Quantum free energy of a tilted double well at T = 1/4

With ħ and Boltzmann's constant 1, H = p²/2 + V on the whole line, and V = x⁴ − 3x² + x. Bound F = −T ln Z, where Z = tr e^(−H/T).

Bounds are rounded outwards (lower ones down, upper ones up), and the gaps between them come from the printed numbers, unless stated otherwise.

Take a Gaussian state centred at −9/8 with variances 3/20 in x and 5/3 in p. By Wick, ⟨x⁴⟩ ≈ 2.808369 and ⟨x²⟩ ≈ 1.415625, so ⟨H⟩ ≈ 0.833333 + 2.808369 − 4.246875 − 1.125000 ≈ −1.73017. The variances' product is (n + ½)² = 1/4, and that Bose occupation n gives the entropy S = (n + 1)ln(n + 1) − n ln n = 0. Any state has ⟨H⟩ − TS ≥ F (Gibbs–Bogoliubov), so F ≤ −1.7301.

Oscillator states |n⟩ of frequency 27/8 about −9/8 have ⟨H⟩ ≈ 0.13169n² + 3.1803n − 1.7299, whose lowest values are −1.730, 1.582, 5.157, 8.996, 13.098. By Peierls's inequality their Boltzmann factors sum to at most Z, so all those with n ≤ 39 together give F ≤ −1.7299.

From below, V = (5/11)x² + x − 361/121 + P with P = (x² − 19/11)² ≥ 0. Dropping P lowers every level, and leaves a harmonic well with floor −8551/2420 at −11/10 and ω² = 10/11. The floor plus T ln(2 sinh(ω/2T)), about −3.53347 + 0.47115, gives F ≥ −3.0624.

Golden–Thompson, tr e^(A+B) ≤ tr e^A e^B, puts F above its classical value: Z ≤ √(T/2π) ∫e^(−V/T). The first factor is 0.19947, and interval arithmetic puts the integral at most 427610, so F ≥ −2.8385. Keeping ω²(x + 9/8)²/2 with the kinetic energy, for ω = 9/8, Mehler's kernel gives Z ≤ √(ω/(2π sinh(ω/T))) ∫exp((κ(x + 9/8)² − V)/T) with κ = ω²/2 − Tω tanh(ω/2T) ≈ 0.3577. The first factor is 0.06308, and with κ unrounded the integral is at most 518394, so F ≥ −2.5988.

Jensen's inequality for paths about their centroid (Feynman–Hibbs) smears V with variance 1/(12T) = 1/3 into x⁴ − x² + x − 2/3. The same formula then bounds Z from below, with an integral of at least 480.78, so F ≤ −1.1408. Binding paths to their centroid with frequency ω = 10/3 (Feynman–Kleinert) cuts the variance to v = (T/ω²)(u coth u − 1) ≈ 0.1275005, where u = ω/2T, and adds T ln(sinh u/u) − ω²v/2 ≈ 0.31076. The potential is then about x⁴ − 2.235x² + x − 0.02297. Unrounded, it gives an integral of at least 5147, so F ≤ −1.7335.

Another split, picked for its gap in a larger basis, is V = (5/3)x² + x − 49/9 + P with P = (x² − 7/3)². Now keep P, and let Π project on the harmonic well's lowest states. The levels of ΠHΠ bound F from above. Replacing P by the smaller PΠ(ΠPΠ)⁻¹ΠP (Bazley–Fox) bounds it from below, and changes only finitely many harmonic levels, so the rest sum exactly. Gaps are relative to the estimated mean energy above V's minimum, Δ ≈ 1.73.
states | F ≥ | F ≤ | gap/Δ | time
2 | −2.105 | −1.244 | 50% | <0.01 s
4 | −1.847 | −1.652 | 11% | <0.01 s
6 | −1.791 | −1.762 | 1.7% | <0.01 s
8 | −1.784 | −1.772 | 0.69% | <0.01 s
12 | −1.78164 | −1.78099 | 0.038% | <0.01 s
16 | −1.781434 | −1.781370 | 0.0037% | <0.01 s
24 | −1.7814220 | −1.7814215 | 2.9×10⁻⁵% | <0.01 s
With 12 states the first levels lie in [−1.7815, −1.7808], [0.0976, 0.0982], [1.267, 1.272], [3.20, 3.22], [5.40, 5.43]. With the first split, 12 states would leave an unrounded gap of 1.6% of Δ.

These are the bounds on F over a range of temperatures, with each simple method's parameters chosen anew.
T | harmonic: F ≥ | classical: F ≥ | Mehler: F ≥ | 24 states | Gaussian: F ≤ | Peierls: F ≤ | Hibbs: F ≤ | Kleinert: F ≤
1 | −3.522 | −2.369 | −2.300 | [−1.971, −1.970] | −1.766 | −1.766 | −1.923 | −1.952
1/2 | −3.136 | −2.524 | −2.369 | [−1.794, −1.793] | −1.730 | −1.728 | −1.580 | −1.755
1/4 | −3.063 | −2.839 | −2.599 | [−1.782, −1.781] | −1.730 | −1.729 | −1.140 | −1.733
1/8 | −3.057 | −3.089 | −2.781 | [−1.782, −1.781] | −1.730 | −1.729 | −0.539 | −1.730
1/16 | −3.057 | −3.258 | −2.898 | [−1.782, −1.781] | −1.730 | −1.730 | 1.530 | −1.730